Lowest level of a quantum-well structure with 350 meV barriers

In this cross-section the outer rectangles reach to infinity. The inner columns are 8, 3 and 5 nm wide, and the inner rows, from the top, 3, 3 and 4 nm high.

  1    2   [3]   4    5
  6   [7]  [8]  [9]  10
 11  [12] [13] [14] [15]
 16  [17] [18] [19]  20
 21   22   23   24   25

Brackets mark the well material, with V = 0 and effective mass m = 0.067. Elsewhere V = 350 meV and m = 0.1. Bound the lowest level E of −∇·c∇ + V in the plane, where c = (38.1/m) meV·nm², and its binding energy below the continuum of the quantum wells. Where is the coarse lower bound's slack?

Bounds, including those on the binding energy, are rounded outwards (lower ones down, upper ones up). Gaps and binding energies come from the printed bounds.

In meV and nm, c = 568.7 in the well and 381.0 outside. Motion along any one column or row costs at least that line's one-dimensional lowest level ε.

line | well widths | ε ≥
column 1, 6, 11, 16, 21 | no well | 350
column 2, 7, 12, 17, 22 | 10 nm | 32.6
column 3, 8, 13, 18, 23 | unbounded | 0
column 4, 9, 14, 19, 24 | 10 nm | 32.6
column 5, 10, 15, 20, 25 | 3 nm | 147.6
row 1, 2, 3, 4, 5 | 3 nm | 147.6
row 6, 7, 8, 9, 10 | 16 nm | 15.3
row 11, 12, 13, 14, 15 | unbounded | 0
row 16, 17, 18, 19, 20 | 16 nm | 15.3
row 21, 22, 23, 24, 25 | no well | 350

The outermost lines put the continuum's edge between 147.6029 and 147.6030. With ε as the potential along the other axis, and the smaller c throughout, the adiabatic bound is E ≥ 31.7 by columns and 31.1 by rows. Hard walls around a 16×10 nm rectangle give E ≤ 568.7×89π²/6400 ≤ 78.1, already a bound state.

Hersch's method gives each shared border its own number p, and adds p∫ψ² over that border to the energy on one side and −p∫ψ² on the other, which changes nothing in total. Each rectangle then separates into intervals with these Robin coefficients at their ends (c∂ψ/∂n + pψ = 0), and E is at least the lowest rectangle's level. The table gives each interval's two coefficients and its ground state, with rounded constants and coordinates measured within the rectangle, and adds up the exact levels, each rounded down.

rectangle | x ends: ground state | y ends: ground state | level ≥
1 | (open, −105): exp(0.276x) | (−324, open): exp(−0.850y) | 350 − 29.0 − 275.6 = 45.4
2 | (105, −150): cosh(0.394x + 0.87) | (−306, open): exp(−0.803y) | 350 − 59.2 − 245.8 = 45.0
3 | (150, 190): cos(0.415x − 0.57) | (−174, open): exp(−0.306y) | 97.8 − 53.3 = 44.5
4 | (−190, 178): cosh(0.499(5−x) + 1.7) | (−283, open): exp(−0.743y) | 350 − 94.9 − 210.3 = 44.8
5 | (−178, open): exp(−0.467x) | (−291, open): exp(−0.764y) | 350 − 83.2 − 222.3 = 44.5
6 | (open, −357): exp(0.937x) | (−46, 324): sin(0.282(3−y) + 0.32) | 350 − 334.6 + 30.3 = 45.7
7 | (357, −23): sin(0.133x + 0.21) | (−60, 306): sin(0.246(3−y) + 0.43) | 10.1 + 34.3 = 44.4
8 | (23, 51): cos(0.204x − 0.20) | (−51, 174): sin(0.191(3−y) + 0.56) | 23.5 + 20.7 = 44.2
9 | (−51, 269): sin(0.144(5−x) + 0.29) | (−58, 283): sin(0.240(3−y) + 0.45) | 11.7 + 32.7 = 44.4
10 | (−269, open): exp(−0.706x) | (−212, 291): sinh(0.550(3−y) + 0.91) | 350 − 190.0 − 115.2 = 44.8
11 | (open, −353): exp(0.927x) | (24, 46): cos(0.240y − 0.26) | 350 − 327.1 + 22.0 = 44.9
12 | (353, −9): sin(0.153x + 0.24) | (38, 60): cos(0.234y − 0.28) | 13.3 + 31.1 = 44.4
13 | (9, 41): cos(0.167x − 0.094) | (38, 51): cos(0.224y − 0.29) | 15.8 + 28.4 = 44.2
14 | (−41, 198): sin(0.143(5−x) + 0.39) | (45, 58): cos(0.240y − 0.32) | 11.5 + 32.7 = 44.2
15 | (−198, open): exp(−0.348x) | (192, 212): cos(0.447y − 0.65) | −69.0 + 113.7 = 44.7
16 | (open, −353): exp(0.927x) | (239, −24): sin(0.237y + 0.36) | 350 − 327.1 + 21.4 = 44.3
17 | (353, −6): sin(0.157x + 0.25) | (346, −38): sin(0.232y + 0.36) | 14.0 + 30.4 = 44.4
18 | (6, 38): cos(0.157x − 0.067) | (346, −38): sin(0.232y + 0.36) | 13.9 + 30.4 = 44.3
19 | (−38, 282): sin(0.173(5−x) + 0.34) | (349, −45): sin(0.220y + 0.34) | 17.0 + 27.6 = 44.6
20 | (−282, open): exp(−0.740x) | (187, −192): cosh(0.504y + 2.2) | 350 − 208.8 − 96.9 = 44.3
21 | (open, −243): exp(0.638x) | (open, −239): exp(0.627y) | 350 − 155.0 − 150.0 = 45.0
22 | (243, −4): sin(0.158x + 0.24) | (open, −346): exp(0.908y) | 350 + 9.4 − 314.3 = 45.1
23 | (4, 24): cos(0.153x − 0.069) | (open, −346): exp(0.908y) | 350 + 8.9 − 314.3 = 44.6
24 | (−24, 285): sin(0.201(5−x) + 0.26) | (open, −349): exp(0.916y) | 350 + 15.3 − 319.7 = 45.6
25 | (−285, open): exp(−0.748x) | (open, −187): exp(0.491y) | 350 − 213.2 − 91.8 = 45.0

Hence E ≥ 44.2, set by rectangles 8, 13 and 14. Subdividing tightens this. Each row below uses the optimal p on its grid for the lower bound, and Rayleigh–Ritz with piecewise biquadratic functions for the upper one. Those end in exponential tails.

parts per inner side | per open side | numbers p | lower | upper | gap/binding | time
1 | 1 | 40 | 44.47 | 46.50 | 2.0% | 10 ms
2 | 2 | 180 | 44.89 | 45.27 | 0.37% | 30 ms
4 | 4 | 760 | 45.04 | 45.15 | 0.11% | 0.1 s
8 | 8 | 3120 | 45.101 | 45.126 | 0.024% | 0.5 s
16 | 17 | 13284 | 45.1168 | 45.1228 | 0.0059% | 3.4 s

It binds by 102.4801 to 102.4862 meV (the table divides by the first), where the adiabatic bound allows 116.0 and the certificate 103.5.

With undivided rectangles, the best p makes all 25 levels equal, and their Lagrange multipliers act as probabilities. On the best trial state the 25 inequalities have a total slack of 45.1228 − 44.47 ≈ 0.65. The shares, uncertified, are:

rectangle | multiplier | trial probability | slack
12 | 18.8% | 19.1% | 0.5%
17 | 14.0% | 14.5% | 0.1%
13 | 12.1% | 12.4% | 0.1%
14 | 10.3% | 10.2% | 2.4%
7 | 9.9% | 9.9% | 4.6%
18 | 8.9% | 9.1% | 0.1%
19 | 7.3% | 7.3% | 1.7%
8 | 7.3% | 7.1% | 4.6%
9 | 5.6% | 5.4% | 5.4%
3 | 2.0% | 1.4% | 13.8%
2 | 0.7% | 0.7% | 28.7%
15 | 0.9% | 0.7% | 3.7%
4 | 0.5% | 0.5% | 18.4%
20 | 0.2% | 0.2% | 8.0%
10 | 0.2% | 0.2% | 6.2%
1 | <0.1% | <0.1% | 0.7%
the other nine together | 1.3% | 1.3% | 1.0%